Is the CCSD density matrix that of any state? Phosphine (PH₃) with P–H1 at 2.9 Å, (8e, 7o)

The model geometry is C3v, with these bond lengths in Å: each P–H 1.43. Angle: H1–P–H2 93°. From there P–H1 is set to 2.9 Å, the pieces moving rigidly. H is the Coulomb Hamiltonian of 8 electrons in the 7 natural orbitals of a ¹A′ CASSCF/cc-pVDZ solution, with 5 inner orbitals (4 a′, 1 a″) kept full. This finite model is defined by its integrals in double precision, and its lower bounds say nothing about the continuum.

Orbitals (Cs labels; main atomic weights):
1 (a′): on P; P 3s 80%, H2/H3 1s 9%
2 (a′): σ(P–H2, P–H3); P 3p 62%, H2/H3 1s 37%
3 (a″): σ(P–H2, P–H3); H2/H3 1s 53%, P 3p 45%
4 (a′): σ(P–H1); H1 1s 51%, P 3p 49%
5 (a′): σ*(P–H1); P 3p 51%, H1 1s 49%
6 (a″): σ*(P–H2, P–H3); P 3p 54%, H2/H3 1s 45%
7 (a′): σ*(P–H2, P–H3); H2/H3 1s 49%, P 3p 33%

The determinant Φ with occupations |2222000⟩ lies at −342.2801 hartree. E is H's lowest singlet eigenvalue, in millihartree (mEh) from there, and −E will be called the correlation energy. Which positivity conditions do the CCSD moments break, and does that take the CCSD energy below E?

Energy bounds are rounded outwards (lower ones down, upper ones up), and the Hartree–Fock, MP2, CCSD and CCSD(T) energies towards E. The bounds' gaps, and the percentages that follow, come from the printed numbers.

⟨H⟩ is linear in the one- and two-electron density matrices (the moments), so its minimum under conditions that every state obeys is a lower bound, here certified in interval arithmetic. The minimizing moments are called the optimum. With annihilators a, occupations n = a†a and their total N, ⟨B†B⟩ ≥ 0 for any linear combination B of monomials aa (D), a†a† (Q) or a†a (G). For aaa (T1) or a†aa (T2), the three-electron terms cancel in ⟨B†B + BB†⟩ ≥ 0. The moments are spin-invariant, and obey the sum rules ⟨X(N − 8)⟩ = ⟨XS_z⟩ = 0 for X = 1 or a†a.

Full CI (260 ¹A′ functions) gives a state Ψ with the leading weights |2222000⟩ 0.721, |2220200⟩ 0.247, |2112011⟩ 0.0078, |2202020⟩ 0.0041, |2110211⟩ 0.0027, |1221101⟩ 0.0025. Ψ proves E ≤ −133.715 and is numerically exact, so a lower bound's gap to that is its own slack. MP2, CCSD (iterated from the CISD amplitudes) and CCSD(T) are floating-point values for the same H, on the restricted Hartree–Fock solution that Φ relaxes to. Its HOMO–LUMO gap is 0.29 hartree. In mEh from Φ, it lies at −1.565, MP2 at −73.670, CCSD at −133.599 and CCSD(T) at −133.840.

The CCSD moments are symmetrized matrix elements between its left (Λ) and right states. They obey the sum rules and give its energy, but since the two states differ, squares need not be positive. Like the optima, they are uncertified. In this selection, n with no arrow counts both spins, and S is an orbital's spin.
rounded mean of | Ψ | CCSD | DQG+T1+T2 | DQG
n₁ | 1.993 | 1.993 | 1.993 | 1.981
n₂ | 1.976 | 1.976 | 1.976 | 1.971
n₃ | 1.971 | 1.971 | 1.971 | 1.965
n₄ | 1.487 | 1.486 | 1.487 | 1.496
n₅ | 0.513 | 0.514 | 0.513 | 0.520
n₆ | 0.033 | 0.033 | 0.033 | 0.038
n₇ | 0.026 | 0.026 | 0.026 | 0.029
a†₅↑a†₅↓a₄↓a₄↑ | −0.434 | −0.434 | −0.434 | −0.426
a†₆↑a†₆↓a₃↓a₃↑ | −0.074 | −0.074 | −0.074 | −0.081
a†₆↑a†₆↓a₂↓a₂↑ | −0.054 | −0.054 | −0.054 | −0.051
S₆·S₇ | −0.008 | −0.008 | −0.008 | −0.004
S₂·S₃ | −0.008 | −0.008 | −0.008 | −0.006

An eigenvalue is the least value of a condition's mean square over B with coefficients of norm 1. For the CCSD moments:
condition | eigenvalue | its operator B
D | −0.00021 | 0.62 a₆↓a₆↑ − 0.57 a₅↓a₅↑ + 0.40 a₇↓a₇↑ − 0.34 a₄↓a₄↑ + …
Q | −0.00016 | 0.64 a†₄↑a†₄↓ − 0.43 a†₂↑a†₂↓ − 0.39 a†₃↑a†₃↓ + 0.37 a†₅↑a†₅↓ − 0.27 a†₁↑a†₁↓ + …
G | −0.00056 | 0.63 a†₃↑a₆↓ − 0.52 a†₂↑a₇↓ − 0.45 a†₄↑a₅↓ + 0.24 a†₁↑a₇↓ + 0.23 a†₅↑a₄↓ + …
T1 | −0.00011 | 0.53 a₆↑a₅↓a₁↑ − 0.44 a₆↓a₅↑a₁↑ + 0.39 a₆↑a₅↓a₂↑ − 0.39 a₆↓a₅↑a₂↑ + 0.26 a₇↓a₅↑a₃↑ + …
T2 | −0.0033 | 0.57 a†₄↓a₅↓a₅↑ − 0.47 n₅↑a₄↑ − 0.47 n₅↓a₄↑ + 0.37 n₄↓a₄↑ − 0.16 n₆↓a₄↑ + …

CCSD violates D, for example on orbitals 3 [σ(P–H2, P–H3)], 4 [σ(P–H1)], 5 [σ*(P–H1)] and 6 [σ*(P–H2, P–H3)]. Take B₁ = a₄↓a₃↑, B₂ = a₄↑a₃↓ and B₃ = a₆↓a₅↑.
rounded mean of | Ψ | CCSD
B₁†B₁ = n₃↑n₄↓ | 0.73336 | 0.72938
B₂†B₂ = n₃↓n₄↑ | 0.73336 | 0.72938
B₃†B₃ = n₅↑n₆↓ | 0.00472 | 0.00074
B₁†B₂ = a†₃↑a†₄↓a₄↑a₃↓ | −0.00059 | −0.00067
B₁†B₃ = a†₃↑a†₄↓a₆↓a₅↑ | −0.01820 | −0.01963
B₂†B₃ = a†₃↓a†₄↑a₆↓a₅↑ | 0.01347 | 0.01335
For B = 2B₁ − B₂ + 68B₃, the last column gives ⟨B†B⟩ = 4×0.72938 + 0.72938 + 4624×0.00074 + 4×0.00067 − 272×0.01963 − 136×0.01335 = −0.08362, against 18.71212 in Ψ.

CCSD violates Q, for example on orbitals 4 [σ(P–H1)] and 5 [σ*(P–H1)]. Take B₁ = a†₅↑a†₅↓ and B₂ = a†₄↑a†₄↓.
rounded mean of | Ψ | CCSD
B₁†B₁ = (1−n₅↑)(1−n₅↓) = 1 − n₅↑ − n₅↓ + n₅↑n₅↓ | 0.74114 | 0.74047
B₂†B₂ = (1−n₄↑)(1−n₄↓) = 1 − n₄↑ − n₄↓ + n₄↑n₄↓ | 0.25419 | 0.25456
B₁†B₂ = a₅↓a₅↑a†₄↑a†₄↓ = a†₄↑a†₄↓a₅↓a₅↑ | −0.43399 | −0.43424
In the last column the cross term's size exceeds the Cauchy–Schwarz limit √(0.74047×0.25456) = 0.43416. For B = 7B₁ + 12B₂, ⟨B†B⟩ = 49×0.74047 + 144×0.25456 − 168×0.43424 = −0.01265, against 0.00890 in Ψ.

CCSD violates G, for example on orbitals 3 [σ(P–H2, P–H3)], 4 [σ(P–H1)], 5 [σ*(P–H1)] and 6 [σ*(P–H2, P–H3)]. Take B₁ = a†₅↑a₃↑, B₂ = a†₅↓a₃↓ and B₃ = a†₄↑a₆↑.
rounded mean of | Ψ | CCSD
B₁†B₁ = n₃↑(1−n₅↑) = n₃↑ − n₃↑n₅↑ | 0.73288 | 0.72892
B₂†B₂ = n₃↓(1−n₅↓) = n₃↓ − n₃↓n₅↓ | 0.73288 | 0.72892
B₃†B₃ = (1−n₄↑)n₆↑ = n₆↑ − n₄↑n₆↑ | 0.00452 | 0.00054
B₁†B₂ = a†₃↑a₅↑a†₅↓a₃↓ = −a†₃↑a†₅↓a₅↑a₃↓ | 0.00021 | 0.00030
B₁†B₃ = a†₃↑a₅↑a†₄↑a₆↑ = a†₃↑a†₄↑a₆↑a₅↑ | −0.00473 | −0.00628
B₂†B₃ = a†₃↓a₅↓a†₄↑a₆↑ = a†₃↓a†₄↑a₆↑a₅↓ | −0.01820 | −0.01963
For B = B₁ + 2B₂ + 75B₃, the last column gives ⟨B†B⟩ = 0.72892 + 4×0.72892 + 5625×0.00054 + 4×0.00030 − 150×0.00628 − 300×0.01963 = −0.14770, against 22.92074 in Ψ.

CCSD violates T2, for example on orbitals 3 [σ(P–H2, P–H3)], 4 [σ(P–H1)] and 5 [σ*(P–H1)]. Take B₁ = a†₄↓a₅↓a₅↑, B₂ = n₃↑a₄↑, B₃ = n₅↑a₄↑ and B₄ = n₅↓a₄↑, with {B₁†, B₂} = 0 (braces are anticommutators).
rounded mean of | Ψ | CCSD
{B₁†, B₁} = (1−n₄↓)n₅↑n₅↓ + n₄↓(1−n₅↑)(1−n₅↓) = n₄↓ − n₄↓n₅↑ − n₄↓n₅↓ + n₅↑n₅↓ | 0.99531 | 0.99502
{B₂†, B₂} = n₃↑n₄↑ + n₃↑(1−n₄↑) | 0.98556 | 0.98555
{B₃†, B₃} = n₄↑n₅↑ + (1−n₄↑)n₅↑ | 0.25667 | 0.25718
{B₄†, B₄} = n₄↑n₅↓ + (1−n₄↑)n₅↓ | 0.25667 | 0.25718
{B₁†, B₃} = a†₅↑a₅↑a₄↑a†₅↑a†₅↓a₄↓ = −a†₅↑a†₅↓a₄↓a₄↑ | 0.43399 | 0.43424
{B₁†, B₄} = a†₅↓a₅↓a₄↑a†₅↑a†₅↓a₄↓ = −a†₅↑a†₅↓a₄↓a₄↑ | 0.43399 | 0.43424
{B₂†, B₃} = n₃↑n₄↑n₅↑ + n₃↑(1−n₄↑)n₅↑ = n₃↑n₅↑ | 0.25268 | 0.25663
{B₂†, B₄} = n₃↑n₄↑n₅↓ + n₃↑(1−n₄↑)n₅↓ = n₃↑n₅↓ | 0.25289 | 0.25693
{B₃†, B₄} = n₄↑n₅↑n₅↓ + (1−n₄↑)n₅↑n₅↓ = n₅↑n₅↓ | 0.25449 | 0.25482
For B = 7B₁ + 4B₂ − 8B₃ − 8B₄, the last column gives ⟨B†B + BB†⟩ = 49×0.99502 + 16×0.98555 + 64×0.25718 + 64×0.25718 − 112×0.43424 − 112×0.43424 − 64×0.25663 − 64×0.25693 + 128×0.25482 = −0.07682, against 0.39739 in Ψ.

The lower bounds L are:
conditions | L | gap over −E | seconds
DQ | −201.153 | 50% | 0.09
DQG | −142.070 | 6.2% | 0.1
DQG+T1 | −136.568 | 2.1% | 0.3
DQG+T1+T2 | −133.802 | 0.065% | 2.0
Each comes with an identity ⟨H⟩ − L = a sum of squares, which holds for any moments that obey the sum rules. Split by condition, the certificates found give, in mEh:
certificate | moments | D | Q | G | T1 | T2 | rounding | ⟨H⟩ − L
DQ | Ψ | 29.170 | 38.267 | – | – | – | 0.001 | 67.438
DQ | CCSD | 29.355 | 38.199 | – | – | – | 0.000 | 67.554
DQG | Ψ | 0.445 | 2.393 | 5.516 | – | – | 0.001 | 8.355
DQG | CCSD | 0.412 | 2.307 | 5.753 | – | – | −0.001 | 8.471
DQG+T1 | Ψ | 0.060 | 0.536 | 0.788 | 1.469 | – | 0.000 | 2.853
DQG+T1 | CCSD | 0.092 | 0.497 | 0.944 | 1.436 | – | 0.000 | 2.969
DQG+T1+T2 | Ψ | 0.005 | 0.006 | 0.009 | 0.000 | 0.065 | 0.002 | 0.087
DQG+T1+T2 | CCSD | 0.011 | −0.013 | 0.053 | 0.001 | 0.150 | 0.001 | 0.203

CCSD is at least 0.116 mEh above E (about 0.087% of −E), although no state has its moments. Only DQG+T1+T2 shows that CCSD(T) is below E, and puts it at least 0.038 mEh below (about 0.028% of −E). MP2 is at least 60.045 mEh above E (about 45% of −E).